Heat-bath dynamics of the paths of a 3-state Markov chain

A doubly infinite sequence of the letters a, b, c is a stationary Markov chain, whose transition matrix is [[2,2,0], [1,0,3], [1,2,1]]/4. At rate 1 each site is redrawn given all the others. Bound the generator's gap Δ in equilibrium.

All bounds are rounded outwards (lower ones down, upper ones up). The percentage width comes from the printed bounds, as does the percentage after “at least”, which is rounded down.

Minus the generator is H = Σhᵢ, with projectors hᵢ = 1 − (conditional average over site i). In each context, with a dot for that site, the odds of a:b:c are
2:1:0 in a·a
2:0:3 in b·a
1:0:3 in b·b
2:2:1 in c·a
1:0:1 in c·b
0:6:1 in c·c
Elsewhere its value is forced.
The moves connect all fillings of 4 or more sites, so only constants are invariant.

Path coupling gives Δ ≥ κ if a one-site difference between two copies always heals faster, by κ, than it spreads. The same update rule extends to forbidden configurations, so the copies may pass through those. The difference heals at rate 1, and spreads at the total variation by which it shifts a neighbour's law. When the site beyond is a, b, c, that is:
difference | left | right | worst total
a/b | 1/3, 3/20, 2/5 | 3/5, 3/4, 1 | 7/5
a/c | 2/3, 2/5, 16/35 | 4/15, 1/2, 1/7 | 7/6
b/c | 1, 1/4, 6/7 | 2/5, 1/4, 6/7 | 13/7
So κ = 1 − 13/7 = −6/7, which fails.

H² is H plus anticommutators, and only nearby ones can be negative. They obey {hᵢ,hⱼ} ≥ −c(hᵢ + hⱼ), with c the largest canonical correlation below 1 between the two sites, given the rest. The leading cases, one for each nonzero value:
context | joint weights | c²
a··a | [[4,2,0], [2,0,3], [0,0,0]] | 23/45
a··b | [[2,0,0], [1,0,3], [0,0,0]] | 6²/(2·4·3·3) = 1/2
b··a | [[4,2,0], [0,0,0], [6,6,3]] | 9/100
b··b | [[2,0,0], [0,0,0], [3,0,3]] | 6²/(2·6·5·3) = 1/5
b··c | [[0,2,0], [0,0,0], [0,6,1]] | 2²/(2·7·8·1) = 1/28
c··a | [[4,2,0], [4,0,6], [2,2,1]] | 5250x² − 2185x + 64 = 0, x = 0.384
c··b | [[2,0,0], [2,0,6], [1,0,1]] | 11/35
c··c | [[0,6,0], [0,0,6], [0,6,1]] | 79/98
So c ≤ 0.898: H² ≥ (1 − 2c)H has coefficient −0.796 and fails.

The transfer matrix on a, b, c is [[2,2,0], [1,0,3], [1,2,1]]/4. From (2x + 1)(4x − 1)(x − 1) = 0 its top eigenvalue is 1, with eigenvector (1, 1, 1). So P(aa) = 1/6, P(ab) = 1/6, P(ba) = 1/12, P(bc) = 1/4, P(ca) = 1/12, P(cb) = 1/6, P(cc) = 1/12.

Upper bounds. A test function Σₓe^(ikx)uₓ gives Δ ≤ f/S, its Dirichlet form over its variance, per site. Below, [w] is 1 where the string w occurs and 0 elsewhere. For u = [b] at k = π, f sums probability × rate × |change|² over one direction of each move that contributes: a(b→a)a 1/24 × 2/3 × 1; c(b→a)a 1/24 × 2/5 × 1; c(c→b)a 1/48 × 2/5 × 1; c(c→b)c 1/48 × 6/7 × 1. S is the Fourier sum of the covariances at all distances. The best few distinct bounds from each length of string, with k the best multiple of π/2 or π/3 for each u:
u | mean | covariance at distance 0, 1, … | k | S | f | Δ ≤
[b] | 1/3 | 2/9, −1/9, 1/18 | π | 2/3 | 89/1260 | 89/840
[c] | 1/3 | 2/9, −1/36, 5/144 | π | 2/5 | 25/224 | 125/448
[a] − [b] | 0 | 2/3, −1/12, 5/48 | π | 6/5 | 0.2894 | 0.242
[b] − [c] | 0 | 2/3, −1/3, 1/6 | π | 2 | 473/2016 | 0.118
[bc] | 1/4 | 3/16, −1/16, 1/32 | π | 7/16 | 83/1120 | 83/490
[cb] | 1/6 | 5/36, −1/36, 5/144 | π | 19/60 | 319/3360 | 0.300
[abc] | 1/8 | 7/64, −1/64, −1/64 | π | 37/320 | 7/160 | 14/37
[bcb] | 1/8 | 7/64, −1/64, 1/32 | π | 17/64 | 3/35 | 192/595
Optimizing u on 2, 3, 4, 5, 6 sites (4, 9, 20, 45, 101 parameters, 0.09 s) gives Δ ≤ 0.0755, 0.0591, 0.0581, 0.0580, 0.0579 at k = π.

Lower bounds. Let εₘ be the least nonzero level of m consecutive terms with the worst fixed boundary. Terms more than 1 apart commute, so their products are ≥ 0, and ‖h‖ ≤ 1. Squaring the block and adding its translates, as Knabe did, then gives Δ ≥ (mεₘ − 1)/(m − 1), which no length below makes positive. A semidefinite program also finds a γ for which H² − γH splits into positive m-term pieces and positive distant products, so Δ ≥ γ.
m | largest matrix | εₘ ≥ | that boundary | unknowns in the program | γ | seconds
2 | 7 | 0.1021 | c…c | 8 | fails (≈ −0.76) | 0.02
3 | 16 | 0.0502 | c…c | 62 | fails (≈ −0.017) | 0.04
4 | 36 | 0.0293 | a…c | 366 | 0.0437 | 0.2
5 | 81 | 0.0309 | a…c | 1983 | 0.0567 | 2
6 | 182 | 0.0353 | b…c | – | not run | 0.04
7 | 409 | 0.0352 | a…c | – | not run | 0.3

So 0.0567 ≤ Δ ≤ 0.0579, a width of 2.1% of the upper bound. The level ε₇ ≤ 0.0353, with <1, 1, 3, 9, 19, 44, 24% of its energy on successive terms, lies at least 37% below Δ: the ends put it inside the bulk gap.